Moment hierarchy for the transverse-field Ising ferromagnet on a 1/3-depleted square lattice, J = (−1, −1, −1), h = 1.5

Spins 1/2 with Pauli matrices X, Y, Z sit on an infinite square lattice with 1/3 of its sites removed. Its 2D cell has four sites (A, B, C1, C2), and B(−1,0) is B shifted by (−1,0) cells. Each cell's five bonds form three symmetry classes:
class 1, J₁ = −1: A–B, A–B(−1,0) (making chains)
class 2, J₂ = −1: A–C1, A–C2 (making three-site paths)
class 3, J₃ = −1: C1–C2(0,1) (making dimers)
H = Σ J ZᵢZⱼ − h Σ Xᵢ counts each bond once, with h = 1.5. Bound the ground-state energy per site, e.

Bounds and proved ranges are rounded outwards (lower ends down, upper ends up), and a tiny safety margin can shift even round values. Gaps and percentages come from the printed numbers.

Let z₁, z₂, z₃ be the means of ⟨ZZ⟩ over each class and x(A), x(B), x(C) those of ⟨X⟩ over each letter's sites. Then e = −0.5 z₁ − 0.5 z₂ − 0.25 z₃ − 0.375 x(A) − 0.375 x(B) − 0.75 x(C). Squares give a first bound. Products are symmetrized, so that anticommuting strings cancel, and a string outside H is bounded by ±1.
Call A site 0 and B, B(−1,0), C1, C2 sites 1 to 4, with T₁ = Z₀Z₁+Z₀Z₂, T₂ = Z₀Z₃+Z₀Z₄ and T₃ = X₀. For V = −1.3 + 0.25 T₁ + 0.17 T₂ + T₃,
  0 ≤ V² = 1.69 − 0.65 T₁ − 0.442 T₂ − 2.6 T₃ + 0.0625 T₁² + 0.085 T₁T₂ + 0.5 T₁T₃ + 0.0289 T₂² + 0.34 T₂T₃ + T₃².
On average T₁ = 2z₁, T₂ = 2z₂, T₃ = x(A), T₁² ≤ 4, T₁T₂ ≤ 4, T₁T₃ = 0, T₂² ≤ 4, T₂T₃ = 0 and T₃² = 1, so −1.3 z₁ − 0.884 z₂ − 2.6 x(A) ≥ −3.3956.
Call B site 0 and A, A(1,0) sites 1 to 2, with T₁ = Z₀Z₁+Z₀Z₂ and T₂ = X₀. For V = −1.3 + 0.42 T₁ + T₂,
  0 ≤ V² = 1.69 − 1.092 T₁ − 2.6 T₂ + 0.1764 T₁² + 0.84 T₁T₂ + T₂².
On average T₁ = 2z₁, T₂ = x(B), T₁² ≤ 4, T₁T₂ = 0 and T₂² = 1, so −2.184 z₁ − 2.6 x(B) ≥ −3.3956.
Call C1 site 0 and A, C2(0,1) sites 1 to 2, with T₁ = Z₀Z₁, T₂ = Z₀Z₂ and T₃ = X₀. For V = −1.3 + 0.5 T₁ + 0.33 T₂ + T₃,
  0 ≤ V² = 1.69 − 1.3 T₁ − 0.858 T₂ − 2.6 T₃ + 0.25 T₁² + 0.33 T₁T₂ + T₁T₃ + 0.1089 T₂² + 0.66 T₂T₃ + T₃².
On average T₁ = z₂, T₂ = z₃, T₃ = x(C), T₁² = 1, T₁T₂ ≤ 1, T₁T₃ = 0, T₂² = 1, T₂T₃ = 0 and T₃² = 1, so −1.3 z₂ − 0.858 z₃ − 2.6 x(C) ≥ −3.3789.
Multiplying by 0.1423, 0.1442 and 0.2878 and adding gives e ≥ −1.94529 + R, with the remainder R = −0.00008 z₁ − 0.00007 z₂ − 0.00307 z₃ − 0.00502 x(A) − 0.00008 x(B) − 0.00172 x(C) (rounded away from zero). Since z₁ ≤ 1, z₂ ≤ 1, z₃ ≤ 1, x(A) ≤ 1, x(B) ≤ 1 and x(C) ≤ 1, R ≥ −0.01004. So e ≥ −1.9554.

Any state bounds e from above. These repeat a unit along the given cell vectors, perhaps with commuting or disjoint gates on top, so that interval arithmetic can evaluate them on the infinite lattice.
optimized unit | repeated by | e ≤
four unentangled spins | (1,0) (0,1) | −1.7236
four spins with 5 commuting gates exp(−iθSᶻSᶻ), one a bond, in local axes | (1,0) (0,1) | −1.7456
one 16-site cluster | (2,0) (0,2) | −1.7438
one 16-site cluster joined by three 4-site gates | (2,0) (0,2) | −1.7499

The matrix ⟨P†Q⟩ over any list of operators is positive semidefinite in every state. A ground state averaged over symmetries keeps its energy, so entries can be equated under translations and 4 point operations, and many vanish or coincide by spin symmetries and time reversal. Optimizing over the remaining entries, or moments, is a semidefinite program, whose dual certificate is verified in interval arithmetic. Lists are centred on A, B and C1, with 1 included, and reach is the sum of an operator's sites' distances from the centre, in bonds. For example, with A, B, C1, B(−1,0) as sites 0 to 3, the matrix's real part includes
P \ Q | Z₀ | Z₁ | Z₂ | Z₃ | iY₀
Z₀ | 1 | z₁ | z₂ | z₁ | x(A)
Z₁ | z₁ | 1 | ⟨Z₁Z₂⟩ | ⟨Z₁Z₃⟩ | 0
Z₂ | z₂ | ⟨Z₁Z₂⟩ | 1 | ⟨Z₁Z₂⟩ | 0
Z₃ | z₁ | ⟨Z₁Z₃⟩ | ⟨Z₁Z₂⟩ | 1 | 0
iY₀ | x(A) | 0 | 0 | 0 | 1

rung | operators added (how many at each centre) | moments | e ≥ | relative gap to −1.7499 | seconds
1 | X, Y, Z to reach 1 (15+9+9); H's own bond strings to reach 1 (4+2+2) | 34 | −1.8360 | 4.9% | <0.1
2 | X, Y, Z to reach 3 (51+45+39); H's own bond strings to reach 3 (8+8+6) | 200 | −1.7909 | 2.3% | 0.1
3 | other Pauli strings on bonds to reach 1 (32+16+16) | 372 | −1.7692 | 1.1% | 0.3
4 | products of spins two steps apart to reach 2 (90+63+45) | 878 | −1.7636 | 0.78% | 0.7
5 | three-spin products to reach 2 (162+27+27) | 1299 | −1.7618 | 0.68% | 2
6 | X, Y, Z to reach 5 (123+123+111); H's own bond strings to reach 5 (16+14+12); other Pauli strings on bonds to reach 3 (64+64+48) | 4383 | −1.7564 | 0.37% | 30
Three-spin products live on connected triples.

Starting from rung 5's −1.7618, each group of operators is either dropped or extended by one shell, and the extensions' gains were used to choose rung 6:
operators | e ≥ if dropped | next reach (how many) | moments | e ≥ if extended
X, Y, Z | −1.7690 | 4 (87+75+69) | 2359 | −1.7586
H's own bond strings | −1.7618 | 5 (16+14+12) | 1583 | −1.7617
other Pauli strings on bonds | −1.7623 | 3 (64+64+48) | 1803 | −1.7608
products of spins two steps apart | −1.7635 | 4 (162+171+126) | 3167 | −1.7606
three-spin products | −1.7636 | 3 (270+189+135) | 2507 | −1.7600
Dropping X, Y, Z costs most, 0.0072 or 61% of that rung's gap. Of the extensions that were run, that of X, Y, Z gains most, 0.0032 or 27% of that rung's gap. Adding other Pauli strings on bonds gained 0.0217 at first, but only 0.0005 of that is lost by dropping them now.

Rung 6 raises the −1.9554 worked out above to −1.7564, with a separate certificate that isn't printed. So −1.7564 ≤ e ≤ −1.7499, which is 0.0263 to 0.0328 below the unentangled state's −1.7236. Quantum Monte Carlo on 864 sites at temperature 1/10 gives an uncertified −1.7511 ± 0.0004. Minimizing and maximizing a mean under rung 5 and e ≤ −1.7499 bounds it too.
symmetry-averaged mean | rung 6, uncertified | best trial state | proved range
z₁ | 0.597 | 0.612 | 0.411 to 0.743
z₂ | 0.566 | 0.578 | 0.399 to 0.700
z₃ | 0.513 | 0.521 | not run
x(A) | 0.573 | 0.549 | not run
x(B) | 0.717 | 0.702 | not run
x(C) | 0.751 | 0.741 | 0.627 to 0.866
ZZ on A–A(1,0) (2 steps) | 0.617 | not run | 0.322 to 0.819
ZZ on A–C1(0,−1) (2 steps) | 0.507 | not run | 0.287 to 0.676
ZZ on A–C1(1,0) (3 steps) | 0.481 | not run | 0.233 to 0.668
ZZ on A–A(0,1) (3 steps) | 0.603 | not run | not run
ZZ on A–C1(1,−1) (4 steps) | 0.476 | not run | not run

At other values of h, rung 5 and a state with commuting gates, its repeating unit and angles chosen afresh for each row, give these bounds, beside some of the rung's uncertified means:
h | e ≥ | e ≤ | relative gap | x(A) | x(B) | x(C) | ZZ on A–A(1,0)
0 | −1.2501 | −1.2499 | 0.016% | 0.00 | 0.00 | 0.00 | 1.00
0.5 | −1.3049 | −1.3047 | 0.015% | 0.13 | 0.25 | 0.25 | 0.98
1 | −1.4724 | −1.4696 | 0.19% | 0.31 | 0.48 | 0.51 | 0.90
2 | −2.1685 | −2.1438 | 1.2% | 0.83 | 0.90 | 0.91 | 0.21
2.5 | −2.6295 | −2.6181 | 0.44% | 0.91 | 0.95 | 0.95 | 0.09
3.5 | −3.5907 | −3.5866 | 0.11% | 0.96 | 0.98 | 0.98 | 0.04